A lower bound worked in full for methyl isocyanate (CH₃NCO), (4e, 4o)

The model geometry is Cs, with these bond lengths in Å: C1–N 1.41; C2–N 1.19; C2–O 1.16; C1–H1, C1–H3 1.09; C1–H2 1.09. Angles: C2–N–C1 148°, O–C2–N 169°, H2–C1–N 108°, H1–C1–N 111°. Dihedrals: H1–C1–N–C2 −61°, O–C2–N–C1 180°, C2–N–C1–H2 180°. H is the Coulomb Hamiltonian of 4 electrons in the 4 natural orbitals of a ¹A′ CASSCF/cc-pVDZ solution, with 13 inner orbitals (11 a′, 2 a″) kept full.

Orbitals (Cs labels; main atomic weights):
1 (a″): π(C2–N); N 2p 72%, C2 2p 17%
2 (a′): mixed; N 2p 69%, C2 2p 14%
3 (a′): π*(C2–N, C2–O); C2 2p 49%, N 2p 22%, non-valence 11%
4 (a″): π*(C2–N, C2–O); C2 2p 52%, N 2p 25%, non-valence 10%

With E_pq = Σ_σ a†_pσ a_qσ, and leaving out the constant energy of the nuclei and inner orbitals, H = Σ h_pq E_pq + ½ Σ (pq|rs)(E_pq E_rs − δ_qr E_ps). The integrals below, rounded to whole millihartrees (mEh), define this finite model, whose lower bounds say nothing about the continuum. Those not related to them by permutation symmetry are zero.
h₁₁ = −1986, h₂₂ = −2021, h₃₃ = −1392, h₄₄ = −1388, h₁₄ = −324, h₂₃ = −321
(11|11) = 546, (22|22) = 563, (33|33) = 539, (44|44) = 543, (11|22) = 502, (11|33) = 476, (11|44) = 518, (22|33) = 521, (22|44) = 487, (33|44) = 498
(12|12) = 27, (13|13) = 13, (14|14) = 145, (23|23) = 153, (24|24) = 22, (34|34) = 22
(11|14) = 115, (11|23) = 96, (12|13) = 7, (12|24) = 13, (12|34) = 19, (13|24) = 14, (13|34) = 4, (14|22) = 108, (14|23) = 118, (14|33) = 61, (14|44) = 71, (22|23) = 128, (23|33) = 71, (23|44) = 63, (24|34) = 6

Enclose its lowest singlet energy E by a trial state and a certificate short enough to check.

Energy bounds are rounded outwards (lower ones down, upper ones up), and floors on eigenvalues and the certificate's constant are rounded down. Gaps come from the printed energies.

The determinant Φ with occupations |2200⟩ has E₀ = 2h₁₁ + 2h₂₂ + (11|11) + (22|22) + 4(11|22) − 2(12|12) = −4951. These orthogonal functions have its spin:
E₃₂E₄₁Φ, with squared norm 4 and coupling to Φ −2(13|24) + 4(14|23) = 444
E₃₂²Φ/2, with coupling to Φ (23|23) = 153, lies −2h₂₂ + 2h₃₃ − (22|22) + (33|33) − 4(11|22) + 4(11|33) + 2(12|12) − 2(13|13) = 1158 above it
E₄₁²Φ/2, with coupling to Φ (14|14) = 145
E₃₁²E₄₂²Φ/4, with coupling to Φ 0
On Φ and these, H − E₀ has the lower triangle [0; 444, 5688; 153, 434, 1158; 145, 434, 0, 1143; 0, 444, 145, 153, 2421]. The coefficients 1, −0.06, −0.11, −0.1, 0.02 give E ≤ −4951 − 60.4318/1.0369 ≤ −5009.28. Full CI, which is numerically exact, gives E ≤ −5011.317, so the correlation energy E₀ − E is 60.317 mEh.

On 4 electrons, H is a sum over pairs of K = (h + h′)/3 + v, where h and h′ act on the pair's two electrons and v is their repulsion. A singlet has on average 3 singlet and 3 triplet pairs. Each costs at least K's lowest eigenvalue for its spin (the D condition). The normalized pair 11 has 2×(−1986)/3 + 546 = −778.0, and 12 has (−1986 − 2021)/3 + 502 ± 27. Here are K's blocks, as rounded lower triangles, each with a floor on its eigenvalues that was proved by exact elimination.
Singlet 11, 14, 22, 23, 33, 44: [−778.0; 9.9, −461.7; 27.0, 18.4, −784.3; 9.9, 33.0, 29.7, −463.7; 13.0, 5.7, 153.0, −50.9, −389.0; 145.0, −52.3, 22.0, 8.5, 22.0, −382.3] ≥ −851.5
Singlet 12, 13, 24, 34: [−806.7; −4.0, −637.0; 13.0, 137.0, −627.3; 132.0, −43.0, −38.0, −406.7] ≥ −849.1
Triplet 12, 13, 24, 34: [−860.7; −18.0, −663.0; 13.0, −99.0, −671.3; −104.0, 51.0, −50.0, −450.7] ≥ −885.8
Triplet 14, 23: [−751.7; 5.0, −769.7] ≥ −771.0
So E ≥ −3×851.5 − 3×885.8 = −5211.9, a gap of 333% of the correlation energy.

Holes give the Q condition. The full shell has the Fock elements F₁₁ = −1986 + 546 + 2×502 − 27 + 2×476 − 13 + 2×518 − 145 = 1367, F₂₂ = −2021 + 563 + 2×502 − 27 + 2×521 − 153 + 2×487 − 22 = 1360, F₃₃ = −1392 + 539 + 2×476 − 13 + 2×521 − 153 + 2×498 − 22 = 1949, F₄₄ = −1388 + 543 + 2×518 − 145 + 2×487 − 22 + 2×498 − 22 = 1972, F₁₄ = 183 and F₂₃ = 183, and the energy tr(h + F) = −139. Its 4 holes have −F for h and the same repulsion, and form 3 singlet and 3 triplet pairs.
Singlet 11, 14, 22, 23, 33, 44: [−365.3; 76.4, −450.0; 27.0, 18.4, −343.7; 9.9, 33.0, 94.8, −429.0; 13.0, 5.7, 153.0, 14.1, −760.3; 145.0, 14.1, 22.0, 8.5, 22.0, −771.7] ≥ −828.1
Singlet 12, 13, 24, 34: [−380.0; 42.0, −616.3; 60.0, 137.0, −601.7; 132.0, 4.0, 8.0, −787.0] ≥ −826.6
Triplet 12, 13, 24, 34: [−434.0; 28.0, −642.3; −34.0, −99.0, −645.7; −104.0, 4.0, −4.0, −831.0] ≥ −857.5
Triplet 14, 23: [−740.0; 5.0, −735.0] ≥ −743.1
So E ≥ −139 − 3×828.1 − 3×857.5 = −5195.8, a gap of 306%.

Subtracting squares first does better. Let γ_pq = ⟨E_pq⟩ and Γ_pq,rs = Σ_στ ⟨a†_pσ a†_qτ a_sτ a_rσ⟩ = Γ_qp,sr = Γ_rs,pq in a real state, so that ⟨H⟩ = Σ h_pq γ_pq + ½ Σ (pr|qs) Γ_pq,rs. ‖B‖² is ⟨B†B⟩ summed over any spin components, and P†_pq = a†_p↑a†_q↓ + a†_q↑a†_p↓ (one term if p = q).
s₁ = ‖E₂₃ + 0.69E₁₄ + 0.21E₃₂ + 0.2E₄₁‖² = 0.04γ₁₁ + 0.0441γ₂₂ + γ₃₃ + 0.4761γ₄₄ + 0.5161Γ₁₄,₄₁ + 1.0441Γ₂₃,₃₂ + 0.276Γ₁₁,₄₄ + 0.6898Γ₁₂,₄₃ + 1.464Γ₁₃,₄₂ + 0.42Γ₂₂,₃₃
s₂ = ‖P†₁₁ + 0.36P†₂₂ + 0.13P†₄₄ + 0.04P†₃₃‖² = 1.1481 − γ₁₁ − 0.1296γ₂₂ − 0.0016γ₃₃ − 0.0169γ₄₄ + 0.5Γ₁₁,₁₁ + 0.0648Γ₂₂,₂₂ + 0.0008Γ₃₃,₃₃ + 0.00845Γ₄₄,₄₄ + 0.36Γ₁₁,₂₂ + 0.04Γ₁₁,₃₃ + 0.13Γ₁₁,₄₄ + 0.0144Γ₂₂,₃₃ + 0.0468Γ₂₂,₄₄ + 0.0052Γ₃₃,₄₄
s₃ = ‖E₂₁ + 0.96E₃₄ − 0.7E₁₃ + 0.09E₂₄‖² = γ₁₁ + 0.49γ₃₃ + 0.9297γ₄₄ + 0.18γ₁₄ + Γ₁₂,₂₁ + 0.49Γ₁₃,₃₁ + 0.0081Γ₂₄,₄₂ + 0.9216Γ₃₄,₄₃ − 1.4Γ₁₁,₂₃ + 0.18Γ₁₂,₂₄ + 1.92Γ₁₃,₂₄ − 0.126Γ₁₄,₃₂ − 1.344Γ₁₄,₃₃ + 0.1728Γ₂₄,₄₃
s₄ = ‖P†₂₂ + 0.22P†₂₃ + 0.12P†₃₃ + 0.08P†₁₄‖² = 1.124 − 0.0064γ₁₁ − 1.0484γ₂₂ − 0.0628γ₃₃ − 0.0064γ₄₄ − 0.4928γ₂₃ + 0.0064Γ₁₄,₁₄ + 0.0064Γ₁₄,₄₁ + 0.5Γ₂₂,₂₂ + 0.0484Γ₂₃,₂₃ + 0.0484Γ₂₃,₃₂ + 0.0072Γ₃₃,₃₃ + 0.16Γ₁₄,₂₂ + 0.0352Γ₁₄,₂₃ + 0.0352Γ₁₄,₃₂ + 0.0192Γ₁₄,₃₃ + 0.44Γ₂₂,₂₃ + 0.12Γ₂₂,₃₃ + 0.0528Γ₂₃,₃₃
s₅ = ‖P†₁₂ + 0.12P†₁₃ + 0.12P†₃₄‖² = 2.0576 − 1.0144γ₁₁ − γ₂₂ − 0.0288γ₃₃ − 0.0144γ₄₄ − 0.0288γ₁₄ − 0.24γ₂₃ + Γ₁₂,₁₂ + Γ₁₂,₂₁ + 0.0144Γ₁₃,₁₃ + 0.0144Γ₁₃,₃₁ + 0.0144Γ₃₄,₃₄ + 0.0144Γ₃₄,₄₃ + 0.24Γ₁₂,₁₃ + 0.24Γ₁₂,₃₁ + 0.24Γ₁₂,₃₄ + 0.24Γ₁₂,₄₃ + 0.0288Γ₁₃,₃₄ + 0.0288Γ₁₃,₄₃
s₆ = ‖E₂₁ + 0.97E₃₄ − 0.89E₁₂ − 0.86E₄₃‖² = γ₁₁ + 0.7921γ₂₂ + 0.7396γ₃₃ + 0.9409γ₄₄ + 1.7921Γ₁₂,₂₁ + 1.6805Γ₃₄,₄₃ − 1.78Γ₁₁,₂₂ + 3.4708Γ₁₃,₂₄ − 3.4466Γ₁₄,₂₃ − 1.6684Γ₃₃,₄₄
s₇ = ‖E₁₃ + E₂₄ + 0.42E₃₄ + 0.2E₂₁‖² = 0.04γ₁₁ + γ₃₃ + 1.1764γ₄₄ + 0.4γ₁₄ + 0.04Γ₁₂,₂₁ + Γ₁₃,₃₁ + Γ₂₄,₄₂ + 0.1764Γ₃₄,₄₃ + 0.4Γ₁₁,₂₃ + 0.4Γ₁₂,₂₄ + 0.168Γ₁₃,₂₄ + 2Γ₁₄,₃₂ + 0.84Γ₁₄,₃₃ + 0.84Γ₂₄,₄₃
s₈ = ‖E₁₄ − 0.26E₃₃ + 0.12E₃₂ + 0.12E₄₁‖² = 0.0144γ₁₁ + 0.0144γ₂₂ + 0.0676γ₃₃ + γ₄₄ − 0.0624γ₂₃ + 1.0144Γ₁₄,₄₁ + 0.0144Γ₂₃,₃₂ + 0.0676Γ₃₃,₃₃ + 0.24Γ₁₁,₄₄ + 0.24Γ₁₂,₄₃ + 0.0288Γ₁₃,₄₂ − 0.5824Γ₁₃,₄₃ − 0.0624Γ₂₃,₃₃
s₉ = ‖E₂₃ + 0.13E₄₁ + 0.12E₃₂ + 0.03E₁₁‖² = 0.0178γ₁₁ + 0.0144γ₂₂ + γ₃₃ + 0.0009Γ₁₁,₁₁ + 0.0169Γ₁₄,₄₁ + 1.0144Γ₂₃,₃₂ + 0.0078Γ₁₁,₁₄ + 0.0672Γ₁₂,₁₃ + 0.26Γ₁₂,₄₃ + 0.0312Γ₁₃,₄₂ + 0.24Γ₂₂,₃₃
s₁₀ = ‖P†₁₁ + 0.66P†₁₄‖² = 1.8712 − 1.4356γ₁₁ − 0.4356γ₄₄ − 1.32γ₁₄ + 0.5Γ₁₁,₁₁ + 0.4356Γ₁₄,₁₄ + 0.4356Γ₁₄,₄₁ + 1.32Γ₁₁,₁₄

In ⟨H⟩ − 209.4s₁ − 185s₂ − 11s₃ − 194s₄ − 64.7s₅ − 23s₆ − 67s₇ − 172s₈ − 80s₉ − 14.4s₁₀, these coefficients change:
constant: −1.1481×185 − 1.124×194 − 2.0576×64.7 − 1.8712×14.4 ≥ −590.53
γ₁₁: −1986 − 0.04×209.4 + 185 − 11 + 0.0064×194 + 1.0144×64.7 − 23 − 0.04×67 − 0.0144×172 − 0.0178×80 + 1.4356×14.4 ≈ −1762.41
γ₂₂: −2021 − 0.0441×209.4 + 0.1296×185 + 1.0484×194 + 64.7 − 0.7921×23 − 0.0144×172 − 0.0144×80 ≈ −1760.02
γ₃₃: −1392 − 209.4 + 0.0016×185 − 0.49×11 + 0.0628×194 + 0.0288×64.7 − 0.7396×23 − 67 − 0.0676×172 − 80 ≈ −1768.09
γ₄₄: −1388 − 0.4761×209.4 + 0.0169×185 − 0.9297×11 + 0.0064×194 + 0.0144×64.7 − 0.9409×23 − 1.1764×67 − 172 + 0.4356×14.4 ≈ −1758.81
γ₁₄: −648 − 0.18×11 + 0.0288×64.7 − 0.4×67 + 1.32×14.4 ≈ −655.91
γ₂₃: −642 + 0.4928×194 + 0.24×64.7 + 0.0624×172 ≈ −520.14
Γ₁₁,₁₁: 273 − 0.5×185 − 0.0009×80 − 0.5×14.4 ≈ 173.23
Γ₁₂,₁₂: 502 − 64.7 = 437.3
Γ₁₂,₂₁: 27 − 11 − 64.7 − 1.7921×23 − 0.04×67 ≈ −92.6
Γ₁₃,₁₃: 476 − 0.0144×64.7 ≈ 475.07
Γ₁₃,₃₁: 13 − 0.49×11 − 0.0144×64.7 − 67 ≈ −60.32
Γ₁₄,₁₄: 518 − 0.0064×194 − 0.4356×14.4 ≈ 510.49
Γ₁₄,₄₁: 145 − 0.5161×209.4 − 0.0064×194 − 1.0144×172 − 0.0169×80 − 0.4356×14.4 ≈ −146.41
Γ₂₂,₂₂: 281.5 − 0.0648×185 − 0.5×194 ≈ 172.51
Γ₂₃,₂₃: 521 − 0.0484×194 ≈ 511.61
Γ₂₃,₃₂: 153 − 1.0441×209.4 − 0.0484×194 − 0.0144×172 − 1.0144×80 ≈ −158.65
Γ₂₄,₄₂: 22 − 0.0081×11 − 67 ≈ −45.09
Γ₃₃,₃₃: 269.5 − 0.0008×185 − 0.0072×194 − 0.0676×172 ≈ 256.33
Γ₃₄,₃₄: 498 − 0.0144×64.7 ≈ 497.07
Γ₃₄,₄₃: 22 − 0.9216×11 − 0.0144×64.7 − 1.6805×23 − 0.1764×67 ≈ −39.54
Γ₄₄,₄₄: 271.5 − 0.00845×185 ≈ 269.94
Γ₁₁,₁₄: 230 − 0.0078×80 − 1.32×14.4 ≈ 210.37
Γ₁₁,₂₂: 27 − 0.36×185 + 1.78×23 = 1.34
Γ₁₁,₂₃: 14 + 1.4×11 − 0.4×67 = 2.6
Γ₁₁,₃₃: 13 − 0.04×185 = 5.6
Γ₁₁,₄₄: 145 − 0.276×209.4 − 0.13×185 − 0.24×172 ≈ 21.88
Γ₁₂,₁₃: 192 − 0.24×64.7 − 0.0672×80 ≈ 171.1
Γ₁₂,₂₄: 26 − 0.18×11 − 0.4×67 = −2.78
Γ₁₂,₃₁: 14 − 0.24×64.7 ≈ −1.53
Γ₁₂,₃₄: 28 − 0.24×64.7 ≈ 12.47
Γ₁₂,₄₃: 236 − 0.6898×209.4 − 0.24×64.7 − 0.24×172 − 0.26×80 ≈ 13.95
Γ₁₃,₂₄: 38 − 1.92×11 − 3.4708×23 − 0.168×67 ≈ −74.2
Γ₁₃,₃₄: 8 − 0.0288×64.7 ≈ 6.14
Γ₁₃,₄₂: 236 − 1.464×209.4 − 0.0288×172 − 0.0312×80 ≈ −78.01
Γ₁₃,₄₃: 122 − 0.0288×64.7 + 0.5824×172 ≈ 220.31
Γ₁₄,₂₂: 26 − 0.16×194 = −5.04
Γ₁₄,₂₃: 38 − 0.0352×194 + 3.4466×23 ≈ 110.44
Γ₁₄,₃₂: 28 + 0.126×11 − 0.0352×194 − 2×67 ≈ −111.44
Γ₁₄,₃₃: 8 + 1.344×11 − 0.0192×194 − 0.84×67 ≈ −37.22
Γ₂₂,₂₃: 256 − 0.44×194 = 170.64
Γ₂₂,₃₃: 153 − 0.42×209.4 − 0.0144×185 − 0.12×194 − 0.24×80 ≈ 19.91
Γ₂₂,₄₄: 22 − 0.0468×185 ≈ 13.34
Γ₂₃,₃₃: 142 − 0.0528×194 + 0.0624×172 ≈ 142.49
Γ₂₄,₄₃: 12 − 0.1728×11 − 0.84×67 ≈ −46.18
Γ₃₃,₄₄: 22 − 0.0052×185 + 1.6684×23 ≈ 59.41
Sharing each, unrounded, among its equal moments gives new integrals, and a new K.
Singlet 11, 14, 22, 23, 33, 44: [−828.48; −5.85, −809.67; 1.34, −3.56, −828.32; 1.84, −0.50, −1.94, −823.08; 5.60, −26.32, 19.91, −21.84, −666.07; 21.88, −54.19, 13.34, 8.49, 59.41, −632.67] ≥ −831.20
Singlet 12, 13, 24, 34: [−829.44; −1.91, −762.09; −2.71, −76.11, −731.03; 13.21, 3.90, −46.78, −718.10] ≥ −831.19
Triplet 12, 13, 24, 34: [−644.24; −0.38, −641.44; −0.07, 1.90, −640.85; −0.74, 2.23, −0.60, −639.02] ≥ −644.36
Triplet 14, 23: [−516.84; 110.94, −505.77] ≥ −622.39
So E ≥ −590.53 − 3×831.20 − 3×644.36 = −5017.21, a gap of 9.8%, and with the short trial state −5017.21 ≤ E ≤ −5009.28.

What each square buys, with the weights optimized afresh each time:
square | E ≥ with those up to it | E ≥ with all but it
s₁ | −5119.8 | −5131.2
s₂ | −5100.7 | −5079.4
s₃ | −5083.1 | −5023.0
s₄ | −5077.4 | −5067.3
s₅ | −5049.8 | −5068.1
s₆ | −5041.9 | −5041.4
s₇ | −5034.3 | −5037.0
s₈ | −5025.4 | −5033.6
s₉ | −5022.2 | −5022.7
s₁₀ | −5016.8 | −5022.2

A semidefinite program over all squares of aa, a†a† and a†a (DQG) certifies −5012.651 (a gap of 2.2%, in 0.03 s). Adding T1 and T2′, the sums of two squares of cubic operators whose three-electron terms cancel, gives −5011.642 (a gap of 0.54%, in 0.06 s).